A quadrilateral in the magnetic field B = 2.5

The vertices are (0, 0), (5, 0), (4, 3) and (1, 1). Bound the lowest eigenvalue λ₁ of the continuum (−i∇ − A)², with curl A = B and hard walls.

Bounds, including that on |A|, are rounded outwards (lower ones down, upper ones up). Percentages come from the printed bounds.

The flux is 2.5×8/2π = 3.18 quanta. Take A = B(0.1x − 0.7y + 0.5, 0.3x − 0.1y − 0.9).

corner | A/B | squared
(0, 0) | (0.5, −0.9) | 1.06
(5, 0) | (1, 0.6) | 1.36
(4, 3) | (−1.2, 0) | 1.44
(1, 1) | (−0.1, −0.7) | 0.5

So |A| ≤ 1.2B, and by the triangle inequality no √λₙ moves faster than 1.2 per unit of B. If the bound so carried for level n exceeds Ritz value n − 1, Lehmann–Goerisch restores tight lower bounds below n. Each step thus spends at least one level. At B = 0, where Lehmann–Goerisch starts the chain from Liu's bound on a higher level, 3.0574 ≤ λ₁ ≤ 3.0575. Each row carries one bound to the next field, checks it against the Ritz value below it, and encloses λ₁ there.

at the old B | new B | carried bound | Ritz | λ₁
λ₂₇ ≥ 52.16 | 0.02 | (√52.16 − 0.024)² ≥ 51.81 | λ₂₆ ≤ 50.31 | 3.057 to 3.058
λ₂₅ ≥ 49.53 | 0.04 | (√49.53 − 0.024)² ≥ 49.19 | λ₂₄ ≤ 48.25 | 3.057 to 3.058
λ₂₃ ≥ 46.22 | 0.06 | (√46.22 − 0.024)² ≥ 45.89 | λ₂₂ ≤ 44.99 | 3.057 to 3.058
λ₂₂ ≥ 44.32 | 0.22 | (√44.32 − 0.192)² ≥ 41.80 | λ₂₁ ≤ 41.09 | 3.062 to 3.063
λ₂₁ ≥ 40.78 | 0.24 | (√40.78 − 0.024)² ≥ 40.47 | λ₂₀ ≤ 39.60 | 3.063 to 3.064
λ₁₉ ≥ 38.72 | 0.26 | (√38.72 − 0.024)² ≥ 38.42 | λ₁₈ ≤ 37.76 | 3.064 to 3.065
λ₁₈ ≥ 37.54 | 0.38 | (√37.54 − 0.144)² ≥ 35.79 | λ₁₇ ≤ 35.43 | 3.072 to 3.073
λ₁₇ ≥ 35.18 | 0.5 | (√35.18 − 0.144)² ≥ 33.49 | λ₁₆ ≤ 33.25 | 3.083 to 3.084
λ₁₆ ≥ 33.00 | 0.58 | (√33.00 − 0.096)² ≥ 31.90 | λ₁₅ ≤ 31.47 | 3.092 to 3.093
λ₁₅ ≥ 31.29 | 0.62 | (√31.29 − 0.048)² ≥ 30.75 | λ₁₄ ≤ 30.36 | 3.096 to 3.097
λ₁₄ ≥ 30.10 | 0.86 | (√30.10 − 0.288)² ≥ 27.02 | λ₁₃ ≤ 26.92 | 3.133 to 3.134
λ₁₃ ≥ 26.70 | 0.9 | (√26.70 − 0.048)² ≥ 26.20 | λ₁₂ ≤ 25.88 | 3.140 to 3.141
λ₁₂ ≥ 25.84 | 1.02 | (√25.84 − 0.144)² ≥ 24.39 | λ₁₁ ≤ 24.08 | 3.164 to 3.165
λ₁₁ ≥ 23.98 | 1.1 | (√23.98 − 0.096)² ≥ 23.04 | λ₁₀ ≤ 22.80 | 3.181 to 3.182
λ₁₀ ≥ 22.75 | 1.32 | (√22.75 − 0.264)² ≥ 20.30 | λ₉ ≤ 20.20 | 3.235 to 3.236
λ₉ ≥ 20.14 | 1.54 | (√20.14 − 0.264)² ≥ 17.84 | λ₈ ≤ 17.65 | 3.298 to 3.299
λ₈ ≥ 17.60 | 1.58 | (√17.60 − 0.048)² ≥ 17.19 | λ₇ ≤ 16.93 | 3.311 to 3.312
λ₇ ≥ 16.91 | 1.84 | (√16.91 − 0.312)² ≥ 14.44 | λ₆ ≤ 14.22 | 3.400 to 3.401
λ₆ ≥ 14.20 | 2.04 | (√14.20 − 0.24)² ≥ 12.44 | λ₅ ≤ 12.25 | 3.477 to 3.478
λ₅ ≥ 12.24 | 2.24 | (√12.24 − 0.24)² ≥ 10.61 | λ₄ ≤ 10.44 | 3.561 to 3.562
λ₄ ≥ 10.42 | 2.5 | (√10.42 − 0.312)² ≥ 8.503 | λ₃ ≤ 8.021 | 3.68139 to 3.68140

After 21 steps with 656 quintic functions (6.0 s), 3.68139 ≤ λ₁ ≤ 3.68140, a width of 0.0016% of the magnetic shift, which is about 3.68140 − 3.0574 = 0.624. Also 5.688 ≤ λ₂ ≤ 5.689 and 8.019 ≤ λ₃ ≤ 8.021. The Landau bound λ₁ ≥ B reaches 68% of λ₁, and the diamagnetic bound, which is the field-free 3.0574, reaches 83%. Uncertified, the field-free state has the position covariance C ≈ [0.312, 0.040; 0.040, 0.183], so its shift B² det C/tr C ≈ 0.701 in the best linear gauge is 1.12 times the true one.